Classical spins with compass, Dzyaloshinskii–Moriya and single-ion terms on the simple cubic lattice, with J₁, K₁, D₁ and A

The infinite simple cubic lattice consists of the integer points (x, y, z), with metric R² = x² + y² + z². Each site has a classical unit vector S in three dimensions, and each pair of class 1 has the energy J₁ S·S′ + K₁(n·S)(n·S′) + D₁ n·(S×S′). For the separation (x, y, z) from S to S′, n is the shortest integer vector along it. Each site adds A S_z².

class | R² | example | pairs per site
1 | 1 | (0,0,0) to (1,0,0) | 3

Bound the ground-state energy per site, E₀, for (J₁, K₁, D₁, A) = (−3, −3, 2, 3), (−3, −1, −3, −3), (1, −4, −4, 3) and (−4, 6, 3, 2).

Decimal bounds are rounded outwards (lower ones down, upper ones up). Gaps come from the printed bounds.

The Luttinger–Tisza method relaxes |S| = 1 on every site to ⟨|S|²⟩ = 1 on average. The energy is then a quadratic form in Fourier modes, so E₀ ≥ min λ(k), where λ is the lowest eigenvalue of Λ = ½ Σ M e^(ik·r), summed over the separations r, with M the matrix of a bond S·MS′ (and twice the single-ion matrix at r = 0). Here k·r = ux + vy + wz. The nonzero upper entries are
Λ(x,x) = J₁(cos u + cos v + cos w) + K₁ cos u
Λ(x,y) = D₁ i sin w
Λ(x,z) = −D₁ i sin v
Λ(y,y) = J₁(cos u + cos v + cos w) + K₁ cos v
Λ(y,z) = D₁ i sin u
Λ(z,z) = J₁(cos u + cos v + cos w) + K₁ cos w + A

Symmetric points of the zone, with some exact eigenvalues, are:
k₁ = (0°, 0°, 0°): 3J₁ + K₁ (×2), 3J₁ + K₁ + A
k₂ = (180°, 0°, 0°): J₁ − K₁, J₁ + K₁, J₁ + K₁ + A
k₃ = (0°, 0°, 180°): J₁ − K₁ + A, J₁ + K₁ (×2)
k₄ = (180°, 180°, 0°): −J₁ − K₁ (×2), K₁ + A − J₁
k₅ = (180°, 0°, 180°): −J₁ − K₁, A − J₁ − K₁, K₁ − J₁
k₆ = (180°, 180°, 180°): −3J₁ − K₁ (×2), A − 3J₁ − K₁

For (−3, −3, 2, 3), the largest singular value of M is 6 in class 1, and the single-ion term is at least 0, so term by term E₀ ≥ −3·6 = −18.
In floating point, λ = −12, −6, −6, 3, 0, 12 at the symmetric points. The least found is −12.6056, at k = (0°, 0°, 33.7°). A grid of N steps along each reciprocal period misses at most B(2π/N)²/8, where B sums bounds on Λ's second derivatives in those phases. With B = 18, the grids N = 8, 64, 8192 (refined only where needed, in interval arithmetic) have the least λ = −12.5355, −12.6055, −12.60555, and so prove E₀ ≥ −14.0, −12.628, −12.6056, in 0.2 s.
Coplanar spins, optimized in the 8-site cell with periods (1,0,0), (0,1,0), (0,0,8) (directions not listed), have energies per site, coupling by coupling, of (−8.1213, −3, −1.4142, 0) and E ≤ −12.5355. Coplanar spins at azimuth k·r on the site at r, with k = (0°, 0°, −33.7°), all at polar angle 90° (as whenever none is given), turning right-handedly about (0,0,1) and averaged over a common phase, have energies (−8.49586, −3, −1.10969, 0) and E ≤ −12.6055. So −12.6056 ≤ E₀ ≤ −12.6055. Relative to the size of the upper bound, the gaps were 43% (terms) and 0.00079% (Luttinger–Tisza, all from the grid and rounding).

For (−3, −1, −3, −3), the largest singular value of M is √18 in class 1, and the single-ion term is at least −3, so term by term E₀ ≥ −3·√18 − 3 ≥ −15.73.
Here λ = −13, −7, −5, −1, 1, 7 at the symmetric points. The least found is −13.2684, at k = (28.5°, 28.5°, 0°). With B = 18, the grids N = 8, 64, 8192 have the least λ = −13.2194, −13.26833, −13.2684, and so prove E₀ ≥ −14.7, −13.291, −13.2685, in 0.5 s. The eigenvector there is elliptical, with axis ratio 0.49.
Parallel spins along (0,0,1) have energies (−9, −1, 0, −3) and E = −13. So −13.2685 ≤ E₀ ≤ −13. The gaps were 21% (terms) and 2.1% (Luttinger–Tisza).

For (1, −4, −4, 3), the largest singular value of M is √17 in class 1, and the single-ion term is at least 0, so term by term E₀ ≥ −3·√17 ≥ −12.37.
Here λ = −1, −3, −3, −2, −5, 1 at the symmetric points. The least found is −6.6894, at k = (97.8°, 0°, 102.4°). With B = 15, the grids N = 8, 64, 8192 have the least λ = −6.6104, −6.6877, −6.68937, and so prove E₀ ≥ −7.8, −6.706, −6.6894, in 0.6 s. The eigenvector there is elliptical, with axis ratio 0.61.
Coplanar spins with periods (1,0,0), (0,1,1), (0,2,−2), pointing along [1679,−883,−633] at (0,0,0); [−1679,−883,−633] at (0,1,0); [1679,883,633] at (0,0,1); [−1679,883,633] at (0,2,0), have energies (1, −2.81945, −5.09147, 0.30056) and E ≤ −6.6103. So −6.6894 ≤ E₀ ≤ −6.6103. The gaps were 87% (terms) and 1.2% (Luttinger–Tisza).

For (−4, 6, 3, 2), the largest singular value of M is 5 in class 1, and the single-ion term is at least 0, so term by term E₀ ≥ −3·5 = −15.
Here λ = −6, −10, −8, −2, −2, 6 at the symmetric points. The least found is −10, at k₂. With B = 21, the grids N = 8, 64, 8192 each have the least λ = −10, and so prove E₀ ≥ −11.7, −10.026, −10.0001, in 0.2 s.
Collinear spins with periods (1,0,0), (0,2,0), (0,0,2), pointing along [0,−1,0] at (0,0,0), (0,0,1); [0,1,0] at (0,1,0), (0,1,1), have energies (−4, −6, 0, 0) and E = −10. So −10.0001 ≤ E₀ ≤ −10. The gaps were 50% (terms) and 0.0010% (Luttinger–Tisza, all from the grid and rounding).